Magnetization steps of spins 1/2 on a triangle between two hexagons

All 15 sites have spin s = 1/2. H = Σ J Sᵢ·Sⱼ over 24 bonds:
J = 1 on the path 1–2–…–6, the path 7–8–…–12, 1–3, 1–5, 1–6, 2–13, 3–5, 4–14, 6–15, 7–9, 7–11, 7–12, 8–13, 9–11, 10–14, 12–15
Bound the lowest energy E(S) of each total spin. With M the total Sᶻ, which M are provably the ground state's in H − hM?

Bounds on E(S) are rounded outwards (lower ones down, upper ones up), and the largest ε is rounded up. Gaps, steps and percentages come from the printed numbers.

The polarized state has E(15/2) = 24×0.25 = 6. A magnon Σ uᵢS⁻ᵢ lowers this by ε if εuᵢ = Σⱼ J sⱼ(uᵢ − uⱼ). Here Σⱼ J sⱼ is 2 on {1,3,5,7,9,11}, 1.5 on {2,4,6,8,10,12} and 1 on {13,14,15}, which leads to ε(ε − 1)(ε − 5/2)(ε² − (5/2)ε + 1/2)(ε² − 4ε + 7/2)²(ε³ − 5ε² + 7ε − 9/4)² = 0. The largest ε is the top root of ε³ − 5ε² + 7ε − 9/4, just under 2.7571 (2-fold). Magnons are bosons whose hard cores and SᶻSᶻ repulsion (J > 0) only raise the energy, so E(15/2 − k) ≥ 6 − 2.7571k, and ε is the saturation field.

For S = 5/2, split H − 2M into solvable pieces, whose minima add up to a lower bound. S(A) sums the spins on the sites A, and a ⊗ b → c gives the sizes of two spins and of their sum. M′ is a piece's own M:
  S₂·S₁₃ − M′ is least at 1/2 ⊗ 1/2 → 0: −0.75 − 1×0 = −0.75; likewise S₄·S₁₄, S₆·S₁₅, S₈·S₁₃, S₁₀·S₁₄ and S₁₂·S₁₅
  0.5 S(1,2,3)² − M′ is least at spin 1/2: 0.5×0.75 − 1×(1/2) = −0.125; likewise S(1,5,6)², S(3,4,5)², S(7,8,9)², S(7,11,12)² and S(9,10,11)²
The pieces' fields total 2×1 = 2 on every site. Subtract the squares' s(s+1) terms, 6.75. The sum is −6×0.75 − 6×0.125 − 6.75 = −12, so at M = S, E(S) ≥ −12 + 2S.

A moment bound minimizes ⟨H⟩ requiring only ⟨O†O⟩ ≥ 0 for spin polynomials O of a given degree (at degree 3, scalars and vectors on connected sites), and that S² acts as S(S+1) in the moments used. From degree 2 it also uses two facts about a sector's lowest state: ⟨[H, Sᵢ·Sⱼ×Sₖ]⟩ = 0, and ⟨[O, [H, O]]⟩ ≥ 0 for O = Σ c Sᵢ·Sⱼ. At S = 5/2 the sizes are 15 (<0.1 s), 401 (0.6 s) and 1038 (2 s) moments. Certified bounds on E(S), with the pieces retuned for each S:
S | multiplets | magnons ≥ | pieces ≥ | degree 1 ≥ | degree 2 ≥ | degree 3 ≥ | trial ≤
13/2 | 14 | 3.242 | 3.000 | −3.069 | 3.059 | 3.237 | 3.243
11/2 | 90 | 0.485 | 0.000 | −5.263 | 0.387 | 0.513 | 0.535
9/2 | 350 | −2.272 | −2.750 | −7.112 | −1.936 | −1.752 | −1.603
7/2 | 910 | −5.029 | −5.000 | −8.620 | −3.918 | −3.743 | −3.528
5/2 | 1638 | −7.786 | −7.000 | −9.791 | −5.443 | −5.257 | −5.054
3/2 | 2002 | −10.543 | −7.500 | −10.625 | −6.432 | −6.271 | −6.131
1/2 | 1430 | −13.300 | −7.500 | −11.125 | −6.865 | −6.733 | −6.629

Relative to the spectrum's width, about 6 + 6.629 = 12.629, the worst gaps to the trial energies are 53% for magnons (at S = 1/2), 15% for pieces (at S = 5/2), 50% for degree 1 (at S = 13/2), 3.1% for degree 2 (at S = 7/2) and 1.7% for degree 3 (at S = 7/2).

M = S is lowest wherever its trial energy − hS is below the lower bound − hS′ of every other spin S′. That proves these steps below saturation:
  M = 1/2 between h = 0 and −6.271 + 6.629 = 0.358
  M = 3/2 between h = −6.131 + 6.733 = 0.602 and −5.257 + 6.131 = 0.874
  M = 5/2 between h = −5.054 + 6.271 = 1.217 and −3.743 + 5.054 = 1.311
  M = 7/2 between h = −3.528 + 5.257 = 1.729 and −1.752 + 3.528 = 1.776
  M = 11/2 between h = 0.535 + 1.752 = 2.287 and 3.242 − 0.535 = 2.707
  M = 13/2 between h = 3.243 − 0.513 = 2.73 and 6 − 3.243 = 2.757
The widest of these, at 11/15 of the full M, spans 15% of the saturation field. The table leaves M = 9/2 undecided.